Stretching zero-point energy of 1,1-difluoro-1,3-butadiene

Consider the 9 bonds of 1,1-difluoro-1,3-butadiene (SMILES C=CC=C(F)F), with the dihedral C–C–C–C near 180°, leaving out all other motion: 1 is C–F (1.320 Å, a = 2.12 Å⁻¹); 2 is C–C (1.337 Å, a = 1.88 Å⁻¹); 3 is C–C (1.455 Å, a = 1.8 Å⁻¹); 4 is C–C (1.343 Å, a = 1.84 Å⁻¹); 5 is C–F (1.317 Å, a = 2.13 Å⁻¹); 6 is C–H (1.092 Å, a = 1.9 Å⁻¹); 7 is C–H (1.095 Å, a = 1.92 Å⁻¹); 8 is C–H (1.095 Å, a = 1.92 Å⁻¹); 9 is C–H (1.092 Å, a = 1.91 Å⁻¹). With Δrᵢ a bond's extension and aᵢ its Morse parameter, let xᵢ = aᵢΔrᵢ ∈ ℝ, pᵢ = −i∂/∂xᵢ and yᵢ = 1 − exp(−xᵢ). Wilson's kinetic matrix and B3LYP/def2-SVP force constants, rounded and without couplings under 0.4%, give symmetric matrices g and f. In cm⁻¹, H = p·gp + y·fy, with

p·gp = 10.3p₁² + 9.93p₂² + 9.1p₃² + 9.51p₄² + 10.4p₅² + 65.5p₆² + 66.8(p₇² + p₈²) + 66.1p₉² − 6.4(p₁p₂ + p₂p₅) − 4.4(p₁p₅ + p₂p₆) − 5.3p₂p₃ − 5.2(p₃p₄ + p₄p₈) − 4.8p₃p₆ − 4.3p₃p₇ − 4.9p₄p₇ − 5.1p₄p₉ − 4.7p₈p₉,
y·fy = 39800y₁² + 68800y₂² + 43600y₃² + 71000y₄² + 40100y₅² + 39400y₆² + 37700y₇² + 38000y₈² + 39000y₉² + 5900y₁y₂ + 8500y₁y₅ + 410y₁y₇ + 6600y₂y₃ − 2200y₂y₄ + 6000y₂y₅ + 7600y₃y₄ + 940y₃y₆ + 910y₃y₇ + 550y₄y₅ + 1200y₄y₇ + 1000y₄y₈ + 750y₄y₉.

Bound its lowest eigenvalue E. All claims are about this model, not about experiment.

Bounds, including any figure marked "at least", are rounded outwards (lower ones down, upper ones up); within lower bounds, ε and d·η/2 are rounded up, and the bonds' energies down. The percentages below come from the printed numbers.

Uncoupled, each bond would be a Morse oscillator with energy √(gᵢᵢfᵢᵢ) − gᵢᵢ/4, in all 637.691 + 824.067 + 627.614 + 819.334 + 643.186 + 1590.081 + 1570.234 + 1576.536 + 1589.059 = 9877.802. Since |2gᵢⱼpᵢpⱼ| ≤ ε(gᵢᵢpᵢ² + gⱼⱼpⱼ²) for ε = |gᵢⱼ|/√(gᵢᵢgⱼⱼ), and likewise for f, paying for the cross terms leaves the shares (0.47, 0.002, 0.254, 0.416, 0.472, 0.814, 0.814, 0.86, 0.862) of the gᵢᵢ and (0.83, 0.808, 0.846, 0.879, 0.829, 0.988, 0.97, 0.99, 0.992) of the fᵢᵢ. So E ≥ 398.68 + 33.22 + 291.41 + 495.9 + 402.73 + 1427.32 + 1396.52 + 1455.73 + 1470.46 = 7371.97, and with one quantum in bond 2 the next level is at least 7438.38.

Completing a square with any vector field F(x) gives p·gp ≥ div F − F·g⁻¹F. Take F = N(y − η) for a matrix N with diagonal d, so that div F = Σdᵢ(1 − yᵢ), and put η = f⁻¹d/2. What remains is a quadratic form, and

E ≥ tr N − d·η/2 whenever f − Nᵀg⁻¹N ⪰ 0.

For N = diag(421.2, 394.3, 318.4, 525.2, 425.4, 1456.5, 1457.7, 1491.1, 1503.1) that matrix has the pivots 17500, 41600, 28500, 36700, 14000, 3550, 3040, 2940, 6.05, and E ≥ 7992.9 − 60.19. The choice N = √(gf) makes the matrix vanish. Its trace is half the sum of the harmonic frequencies 893.7, 1170.5, 1338.7, 1646.9, 1765.1, 3148.1, 3178.8, 3218.5, 3256.4, which before their rounding is at least 9808.38. It has d = (612.88, 787.69, 598.93, 804.61, 618.61, 1604.74, 1585.01, 1591.74, 1604.17) and η = (0.00652, 0.00497, 0.00562, 0.00499, 0.00662, 0.0203, 0.0208, 0.0209, 0.0205), whose unrounded values give d·η/2 ≤ 75.57.

From above, take the product of exp(−bᵢ(1 − mᵢ)xᵢ + bᵢyᵢ), with b = (62.16, 83.24, 69.22, 86.41, 62.09, 24.53, 23.76, 23.85, 24.29) and means ⟨y⟩ = m = (0.00681, 0.00521, 0.00595, 0.00509, 0.00691, 0.0203, 0.0209, 0.0209, 0.0205). Its energy is 4901.90 (kinetic) + 4901.47 (variances) + 76.52 (m·fm). Ritz's method multiplies it by polynomials in y. Each distance below is to the best opposite bound, 9732.81 or 9733.45, relative to the anharmonic correction 75.57.

method | bound | distance | time
N diagonal | ≥ 7932.71 | 2380% | 40 ms
N on bonds that meet (33 entries) | ≥ 9661.5 | 95% | 90 ms
N full (81 entries) | ≥ 9732.81 | 0.85% | 50 ms
degree 0 (1 function) | ≤ 9879.9 | 195% | 60 ms
degree 2 (55 functions) | ≤ 9747.9 | 20% | 70 ms
degree 4 (715 functions) | ≤ 9734.9 | 2.8% | 100 ms
degree 6 (5005 functions) | ≤ 9733.45 | 0.85% | 400 ms

Temple's inequality cannot start, since 7438.38 is 2300 below the trial energy. So 9732.81 ≤ E ≤ 9733.45 for 1,1-difluoro-1,3-butadiene, and the uncoupled value is too high by at least 140.

Forcing some entries of N to zero, and maximizing its trace again, shows what the 5 kinds of pair with the largest |NᵢⱼNⱼᵢ| are worth; the loss is the fall in the lower bound. Couplings are relative to the geometric mean of the diagonal, and the correlation of the y's is the Ritz state's.

pairs | bonds | in g | in f | correlation | loss
(1,2) | C–F, C–C | −0.316 | 0.056 | −0.195 | 210
(2,5) | C–C, C–F | −0.315 | 0.057 | −0.195 | 200
(2,3) | C–C, C–C | −0.279 | 0.060 | −0.182 | 140
(3,4) | C–C, C–C | −0.279 | 0.068 | −0.181 | 150
(1,5) | C–F, C–F | −0.213 | 0.106 | −0.177 | 95

For other masses, recalculate the full N, and the Ritz value at degree 6 with b and m adapted to the new g. A deuteron on bond 6 makes g₆₆ = 35.33 and 9309.17 ≤ E ≤ 9309.85. A deuteron on bond 7 makes g₇₇ = 35.99 and 9314.12 ≤ E ≤ 9314.78. A deuteron on bond 8 makes g₈₈ = 35.99 and 9314.13 ≤ E ≤ 9314.77. A deuteron on bond 9 makes g₉₉ = 35.61 and 9310.80 ≤ E ≤ 9311.45. In this model deuterium therefore prefers bond 6 (C–H), by at least 0.95 cm⁻¹.

Gaps and ratios use the printed bounds unless stated. Intermediate decimals and uncertified values are each rounded from full precision. The final lower bound is that of the full N, kept to eight decimals.